The critical coupling of a confined well in three dimensions

(a) A particle in three dimensions is kept in r < 1, with ∂ψ/∂n = −2ψ at r = 1. It has H = p² − λv, with ħ = 1 and v = 1/r + 1. Enclose the coupling λ₁ above which it has a negative level with angular momentum ℓ = 1.
(b) As in (a), with v = 1/r + 2.
(c) As in (a), with v = 1/r + 3.

Bounds are rounded outwards (lower ones down, upper ones up), and β is rounded up. Gaps and percentages come from the rounded numbers as printed.

(a) Writing ψ = rYf(r), with Y a spherical harmonic, makes f a radial function in 5 dimensions, with ∇²f = f″ + 4f′/r and weight r⁴. The wall sets f′(1) = −3f(1). Let G invert f ↦ −∇²f; here Grⁿ = ((n + 5)/3 − rⁿ⁺²)/((n + 2)(n + 5)). Then 1/λ₁ is the top eigenvalue of the positive Birman–Schwinger operator K = Gv. The trace of K is (Gv)(0) = 1/3 + 1/6 = 1/2, so λ₁ ≥ 2.

For f > 0 and g = Kf, −∇²g = vf, so Barta's inequality and the Rayleigh quotient of g give inf f/g ≤ λ₁ ≤ ∫vfg/∫vg². Integrals use ∫rⁿ = 1/(n + 5) with the weight.

With f = 5 − 3r², vf = 5/r + 5 − 3r − 3r² and g = (1/84)h, where h = 161 − 105r − 42r² + 14r³ + 9r⁴.
  (161 − 105r − 42r² + 14r³ + 9r⁴)(f/g − 13/5) = 7/5 + 273r − 714r²/5 − 182r³/5 − 117r⁴/5 = r(1 − r)(1013/5 + 299r/5 + 117r²/5) + 352r/5 + 7/5 ≥ 0
  ∫vfh = 805/4 + 56 − 203 − 44 + 139/2 + 43/3 − 69/10 − 27/11 = 55921/660
  ∫vh² = 25921/4 − 7889/5 − 12103/2 + 1547 + 7525/4 − 448/3 − 1813/5 − 28 + 111/4 + 81/13 = 1383133/780
So λ₁ ≥ 13/5 = 2.6 and λ₁ ≤ 84·(55921/660)/(1383133/780) < 4.014.

So 2.600 ≤ λ₁ ≤ 4.014, a gap of 35% of λ₁ itself. Numerically (uncertified) λ₁ ≈ 3.9953. On the same scale the lower bounds 2.000 and 2.600 miss it by 50% and 35%, and the upper by 0.47%.

(b) The trace of K is (Gv)(0) = 1/3 + 1/3 = 2/3, so λ₁ ≥ 3/2 = 1.5.

With f = 5 − 3r², vf = 5/r + 10 − 3r − 6r² and g = (1/84)h, where h = 210 − 105r − 84r² + 14r³ + 18r⁴.
  (210 − 105r − 84r² + 14r³ + 18r⁴)(f/g − 2) = 210r − 84r² − 28r³ − 36r⁴ = r(1 − r)(148 + 64r + 36r²) + 62r ≥ 0
  ∫vfh = 525/2 + 315 − 350 − 245 + 139 + 214/3 − 69/5 − 108/11 = 55841/330
  ∫vh² = 11025 + 8820 − 37485/2 − 3570 + 14679/2 + 5740/3 − 7546/5 − 5152/11 + 111 + 648/13 = 10657681/2145
So λ₁ ≥ 2 and λ₁ ≤ 84·(55841/330)/(10657681/2145) < 2.861.

By the trace, K's other eigenvalues are at most 2/3 − 10657681/30489186 ≤ 0.32 = β. This f has ∫vf² = 25/4 + 10 − 5 − 60/7 + 9/8 + 2 = 325/56, and Temple's inequality for K gives λ₁ ≥ (∫vfg − β∫vf²)/(∫vg² − β∫vfg) = (55841/27720 − 0.32·(325/56))/(10657681/15135120 − 0.32·(55841/27720)) > 2.642.

So 2.642 ≤ λ₁ ≤ 2.861, a gap of 7.7% of λ₁ itself. Numerically (uncertified) λ₁ ≈ 2.8524. On the same scale the lower bounds 1.500, 2.000 and 2.642 miss it by 47%, 30% and 7.4%, and the upper by 0.30%.

(c) The trace of K is (Gv)(0) = 1/3 + 1/2 = 5/6, so λ₁ ≥ 6/5 = 1.2.

With f = 5 − 3r², vf = 5/r + 15 − 3r − 9r² and g = (1/84)h, where h = 259 − 105r − 126r² + 14r³ + 27r⁴.
  (259 − 105r − 126r² + 14r³ + 27r⁴)(f/g − 8/5) = 28/5 + 168r − 252r²/5 − 112r³/5 − 216r⁴/5 = r(1 − r)(116 + 328r/5 + 216r²/5) + 52r + 28/5 ≥ 0
  ∫vfh = 1295/4 + 672 − 497 − 548 + 417/2 + 499/3 − 207/10 − 243/11 = 186643/660
  ∫vh² = 67081/4 + 146853/5 − 72471/2 − 18431 + 64029/4 + 7952 − 17101/5 − 19068/11 + 999/4 + 2187/13 = 30596069/2860
So λ₁ ≥ 8/5 = 1.6 and λ₁ ≤ 84·(186643/660)/(30596069/2860) < 2.2205.

By the trace, K's other eigenvalues are at most 5/6 − 4370867/9705436 ≤ 0.39 = β. This f has ∫vf² = 25/4 + 15 − 5 − 90/7 + 9/8 + 3 = 421/56, and Temple's inequality for K gives λ₁ ≥ (∫vfg − β∫vf²)/(∫vg² − β∫vfg) = (186643/55440 − 0.39·(421/56))/(4370867/2882880 − 0.39·(186643/55440)) > 2.1390.

So 2.1390 ≤ λ₁ ≤ 2.2205, a gap of 3.7% of λ₁ itself. Numerically (uncertified) λ₁ ≈ 2.21554. On the same scale the lower bounds 1.2000, 1.6000 and 2.1390 miss it by 46%, 28% and 3.5%, and the upper by 0.22%.